Ising model on the 1/5-depleted square lattice, with J₁, J₁′, J₃ and J₃′

The infinite 1/5-depleted square lattice consists of the integer points (x, y) with x + 2y not divisible by 5, with metric R² = x² + y². Each site has a spin σ = ±1, and H = Σ J σᵢσⱼ, counting each pair once, with couplings labelled by symmetry class.

class | R² | example | pairs per site
1 | 1 | (1,0) to (2,0) | 1
1′ | 1 | (0,1) to (1,1) | 1/2
3 | 4 | (1,0) to (3,0), a site at its midpoint | 1
3′ | 4 | (−1,0) to (1,0), no site at its midpoint | 1/2

Bound the ground-state energy per site, E₀, for (J₁, J₁′, J₃, J₃′) = (3, 1, 1, 1), (20, 16, 21, 18), (−4, −1, 1, 2) and (−5, −5, 1, 1).

With spatial averages C = ⟨σᵢσⱼ⟩, the energy per site is E = J₁C₁ + (1/2)J₁′C₁′ + J₃C₃ + (1/2)J₃′C₃′. An inequality that holds in every state of a small cluster can be averaged over all the cluster's symmetry images. That makes it a linear constraint on these moments in any configuration, periodic or not. Below, a, b, c, … are the values on a cluster's sites, in order, and brackets give the classes of their pairs. Each step adds a constraint that the last optimum violates, and minimizes E again. The steps were picked from a wider search, with the final certificate known.

For (3, 1, 1, 1), E = 3C₁ + (1/2)C₁′ + C₃ + (1/2)C₃′. Term by term, E ≥ −5 at the moments (C₁, C₁′, C₃, C₃′) = (−1, −1, −1, −1).
On the straight row a (1,0), b (2,0), c (3,0) [ab in class 1; bc in 1′; ac in 3], ⟨(a+b+c)²⟩ = 3 + 2C₁ + 2C₁′ + 2C₃ ≥ 1, as the sum is odd, so L₁ = 1 + C₁ + C₁′ + C₃ ≥ 0. It was −2 at the last optimum; now linear programming gives E ≥ −4 at (−1, 1, −1, −1).
On the rectangle a (−1,1), b (−1,0), c (1,0), d (1,1) [cd in 1; ab in 1′; da in 3; bc in 3′], one of a = b, b ≠ c, c ≠ d, d ≠ a must fail. Their failure rates obey (1 − C₁′)/2 + (1 + C₃′)/2 + (1 + C₁)/2 + (1 + C₃)/2 ≥ 1, or L₂ = 2 + C₁ − C₁′ + C₃ + C₃′ ≥ 0. It was −2; now E ≥ −7/2 at (−1, 0, 0, −1).
The certificate is E + 7/2 = (3/4)L₁ + (1/4)L₂ + 2(1 + C₁) + (1/4)(1 + C₃′), in which no term is negative. From above, a search of periodic cells suggests σ = −1 only where 2x − y ≡ 1, 4, 7, 8 mod 10 (8-site cell). Per cell 8 of 8, 2 of 4, 4 of 8 and 4 of 4 pairs are antiparallel, which matches the optimum, so E₀ = −7/2.
Relative to the ordering energy (a uniformly random configuration’s energy minus this one’s), 7/2, the gap went 43%, 14%, 0, and dropping one constraint reopens it to 43% (L₁) or 14% (L₂). The simpler choice of σ = −1 only where 2x − y ≡ 1, 4 mod 5 (4-site cell) has moments (−1, 1, −1, 1), so the certificate's nonzero term is 1 + C₃′ = 2, and it lies (1/4)·2 = 1/2 above the lower bound.

For (20, 16, 21, 18), E = 20C₁ + 8C₁′ + 21C₃ + 9C₃′. With L₁ and L₂, E ≥ −30 at (0, 0, −1, −1).
The certificate is E + 30 = 14L₁ + 6L₂ + (1 + C₃) + 3(1 + C₃′). Take σ = −1 only where x + y ≡ 0, 1 mod 4 (16-site cell). Per cell 8 of 16, 4 of 8, 16 of 16 and 8 of 8 pairs are antiparallel, which matches the optimum, so E₀ = −30.
Relative to the ordering energy, 30, dropping one constraint reopens the gap to 93% (L₁) or 40% (L₂). For general couplings the multipliers are (2J₁ + J₁′)/4 on L₁, (2J₁ − J₁′)/4 on L₂, J₃ − J₁ on (1 + C₃) and (J₁′ + 2J₃′ − 2J₁)/4 on (1 + C₃′). Varying J₃ alone, the proof holds for J₃ ≥ 20. Below 20 the structure is beaten by σ = −1 only where 2x − y ≡ 1, 4, 7, 8 mod 10 (8-site cell), with moments (−1, 0, 0, −1).

For (−4, −1, 1, 2), E = −4C₁ − (1/2)C₁′ + C₃ + C₃′. With L₁ and L₂, E ≥ −13/2 at (1, 1, −1, −1).
On the sites of L₁, (a−b+c)² ≥ 1 gives L₃ = 1 − C₁ − C₁′ + C₃ ≥ 0. It was −2; now E ≥ −11/2 at (1, −1, −1, −1).
On the rectangle a (1,0), b (1,1), c (−1,1), d (−1,0) [ab in 1; cd in 1′; bc in 3; da in 3′], one of a = b, b ≠ c, c ≠ d, d ≠ a must fail. Their failure rates obey (1 − C₁)/2 + (1 + C₃)/2 + (1 + C₁′)/2 + (1 + C₃′)/2 ≥ 1, or L₄ = 2 − C₁ + C₁′ + C₃ + C₃′ ≥ 0. It was −2; now E ≥ −5 at (1, 0, 0, −1).
The certificate is E + 5 = (3/4)L₃ + (1/4)L₄ + 3(1 − C₁) + (3/4)(1 + C₃′). Take σ = −1 only where 2x − y ≡ 1, 2, 3, 4 mod 10 (8-site cell). Per cell 0 of 8, 2 of 4, 4 of 8 and 4 of 4 pairs are antiparallel, which matches the optimum, so E₀ = −5.
Relative to the ordering energy, 5, the gap went 30%, 10%, 0, and dropping one constraint reopens it to 30% (L₃) or 10% (L₄). As C₃ = (1/2)L₃ + (1/2)L₄ − (1 − C₁) − (1/2)(1 + C₃′), any configuration within ε of E₀ has −(2/3)ε ≤ C₃ ≤ 2ε.

For (−5, −5, 1, 1), E = −5C₁ − (5/2)C₁′ + C₃ + (1/2)C₃′. With L₁ to L₄, E ≥ −7 at (1, 1, 1, −1).
On the sites of L₄, one of a = b, b = c, c = d, d ≠ a must fail. Their failure rates obey (1 − C₁)/2 + (1 − C₃)/2 + (1 − C₁′)/2 + (1 + C₃′)/2 ≥ 1, or L₅ = 2 − C₁ − C₁′ − C₃ + C₃′ ≥ 0. It was −2; now E ≥ −6 at (1, 1, 1, 1).
The certificate is E + 6 = (3/2)L₃ + (1/2)L₅ + 3(1 − C₁) + (1/2)(1 − C₁′). Take σ = +1 everywhere. Per cell 0 of 4, 0 of 2, 0 of 4 and 0 of 2 pairs are antiparallel, which matches the optimum, so E₀ = −6.
Relative to the ordering energy, 6, the gap went 17%, 0, and dropping one constraint reopens it to 50% (L₃) or 17% (L₅). For general couplings the multipliers are (2J₃ + J₃′)/2 on L₃, J₃′/2 on L₅, −J₁ − J₃ − J₃′ on (1 − C₁) and (−J₁′ − 2J₃ − 2J₃′)/2 on (1 − C₁′). Varying J₃ alone, the proof holds for −1/2 ≤ J₃ ≤ 3/2. Above 3/2 the structure is beaten by σ = −1 only where 2x − y ≡ 1, 2, 3, 4 mod 10 (8-site cell), with moments (1, 0, 0, −1).

The searches whose results were kept took 0.3 s.